Bazley's projection for a perturbed oscillator in two dimensions

(a) A particle in two dimensions has H = −∇² + V with V = V₀ + P, V₀ = r²/4 and P = 4r²/(r² + 1) (ħ²/2m = 1). E₀ is its lowest energy with angular momentum ℓ = 1. Bound E₀ from below using only matrix elements of 1/P.
(b) As in (a), with P = 12r²/(r² + 1).

Bounds are rounded outwards (lower ones down, upper ones up). Gaps and percentages come from the rounded numbers as printed.

(a) Writing ψ = re^(iθ)f(r) makes f a radial function in 4 dimensions, with ∇²f = f″ + 3f′/r and weight r³.

With V₀ alone the levels are eₙ = (1/2)(4n + 4), so E₀ ≥ 2. As P > 0, Cauchy–Schwarz gives P ≥ Σ|φᵢ⟩(M⁻¹)ᵢⱼ⟨φⱼ| over the first few eigenfunctions, with Mᵢⱼ = (φᵢ, φⱼ/P). This leaves all other levels unmoved. Here 1/P = 1/4 + 1/(4r²). In units of ‖φ₀‖², integrals are averages over e^(−r²/2), with ⟨rⁿ⁺²⟩/⟨rⁿ⟩ = n + 4.

Start with φ₀ = e^(−r²/4):
  M₀₀ = ⟨1/(4r²) + 1/4⟩ = 1/8 + 1/4 = 3/8
The lowest level moves to 2 + 8/3 = 14/3, but e₁ = 4 stays put and caps the bound.

Add φ₁ = (1 − r²/4)e^(−r²/4), of energy 4 and squared norm 1/2:
  M₀₁ = ⟨1/(4r²) + 3/16 − r²/16⟩ = 1/8 + 3/16 − 1/4 = 1/16
  M₁₁ = ⟨1/(4r²) + 1/8 − 7r²/64 + r⁴/64⟩ = 1/8 + 1/8 − 7/16 + 3/8 = 3/16
On this span the operator is diag(e) + M⁻¹diag(‖φ‖²) = [[82/17, −8/17], [−16/17, 116/17]]. Its characteristic equation 17E² − 198E + 552 = 0 has no root below 4.62, which is under e₂ = 6 and so bounds E₀.

Add φ₂ = (1 − r²/2 + r⁴/24)e^(−r²/4), of energy 6 and squared norm 1/3:
  M₀₂ = ⟨1/(4r²) + 1/8 − 11r²/96 + r⁴/96⟩ = 1/8 + 1/8 − 11/24 + 1/4 = 1/24
  M₁₂ = ⟨1/(4r²) + 1/16 − 7r²/48 + 5r⁴/128 − r⁶/384⟩ = 1/8 + 1/16 − 7/12 + 15/16 − 1/2 = 1/24
  M₂₂ = ⟨1/(4r²) − r²/6 + 7r⁴/96 − 23r⁶/2304 + r⁸/2304⟩ = 1/8 − 2/3 + 7/4 − 23/12 + 5/6 = 1/8
On this span the operator is diag(e) + M⁻¹diag(‖φ‖²) = [[678/139, −56/139, −32/139], [−112/139, 972/139, −80/139], [−96/139, −120/139, 1242/139]]. Its characteristic equation 139E³ − 2892E² + 19348E − 41424 = 0 has no root below 4.65, which is under e₃ = 8 and so bounds E₀.

Upper bound. Take f = (1 + r²)φ with φ = e^(−r²/2), where the prefactor cancels the denominator of P. Averaging over the normalized φ², ⟨rⁿ⁺²⟩/⟨rⁿ⟩ = (n + 4)/2, so ⟨r²⟩ = 2, ⟨r⁴⟩ = 6 and ⟨r⁶⟩ = 24. Then
  norm = ⟨r⁴ + 2r² + 1⟩ = 6 + 4 + 1 = 11
  kinetic = ⟨r⁶ − 2r⁴ + r²⟩ = 24 − 12 + 2 = 14
  potential = ⟨r⁶/4 + 9r⁴/2 + 17r²/4⟩ = 6 + 27 + 17/2 = 83/2
and E₀ ≤ (14 + 83/2)/11 = 111/22 < 5.05.

So 4.65 ≤ E₀ ≤ 5.05, a gap of 14% of the shift that P causes (2.77). Numerically (uncertified) E₀ ≈ 4.766. On the same scale the lower bounds 2.00, 4.00, 4.62 and 4.65 miss it by 100%, 28%, 5.3% and 4.2%, and the upper by 10%.

(b) With V₀ alone the levels are eₙ = (1/2)(4n + 4), so E₀ ≥ 2. Here 1/P = 1/12 + 1/(12r²).

Start with φ₀ = e^(−r²/4):
  M₀₀ = ⟨1/(12r²) + 1/12⟩ = 1/24 + 1/12 = 1/8
The lowest level moves to 2 + 8 = 10, but e₁ = 4 stays put and caps the bound.

Add φ₁ = (1 − r²/4)e^(−r²/4), of energy 4 and squared norm 1/2:
  M₀₁ = ⟨1/(12r²) + 1/16 − r²/48⟩ = 1/24 + 1/16 − 1/12 = 1/48
  M₁₁ = ⟨1/(12r²) + 1/24 − 7r²/192 + r⁴/192⟩ = 1/24 + 1/24 − 7/48 + 1/8 = 1/16
On this span the operator is diag(e) + M⁻¹diag(‖φ‖²) = [[178/17, −24/17], [−48/17, 212/17]]. Its characteristic equation 17E² − 390E + 2152 = 0 has no root below 9.23, but e₂ = 6 stays put and caps the bound.

Add φ₂ = (1 − r²/2 + r⁴/24)e^(−r²/4), of energy 6 and squared norm 1/3:
  M₀₂ = ⟨1/(12r²) + 1/24 − 11r²/288 + r⁴/288⟩ = 1/24 + 1/24 − 11/72 + 1/12 = 1/72
  M₁₂ = ⟨1/(12r²) + 1/48 − 7r²/144 + 5r⁴/384 − r⁶/1152⟩ = 1/24 + 1/48 − 7/36 + 5/16 − 1/6 = 1/72
  M₂₂ = ⟨1/(12r²) − r²/18 + 7r⁴/288 − 23r⁶/6912 + r⁸/6912⟩ = 1/24 − 2/9 + 7/12 − 23/36 + 5/18 = 1/24
On this span the operator is diag(e) + M⁻¹diag(‖φ‖²) = [[1478/139, −168/139, −96/139], [−336/139, 1804/139, −240/139], [−288/139, −360/139, 2058/139]]. Its characteristic equation 139E³ − 5340E² + 66548E − 267600 = 0 has no root below 8.97, but e₃ = 8 stays put and caps the bound.

Upper bound. Take f = (1 + r²)φ with φ = e^(−r²), where the prefactor cancels the denominator of P. Averaging over the normalized φ², ⟨rⁿ⁺²⟩/⟨rⁿ⟩ = (n + 4)/4, so ⟨r²⟩ = 1, ⟨r⁴⟩ = 3/2 and ⟨r⁶⟩ = 3. Then
  norm = ⟨r⁴ + 2r² + 1⟩ = 3/2 + 2 + 1 = 9/2
  kinetic = ⟨4r⁶⟩ = 12
  potential = ⟨r⁶/4 + 25r⁴/2 + 49r²/4⟩ = 3/4 + 75/4 + 49/4 = 127/4
and E₀ ≤ (12 + 127/4)/(9/2) = 175/18 < 9.73.

So 8.00 ≤ E₀ ≤ 9.73, a gap of 24% of the shift that P causes (7.36). Numerically (uncertified) E₀ ≈ 9.355. On the same scale the lower bounds 2.00, 4.00, 6.00 and 8.00 miss it by 100%, 73%, 46% and 18%, and the upper by 5.1%.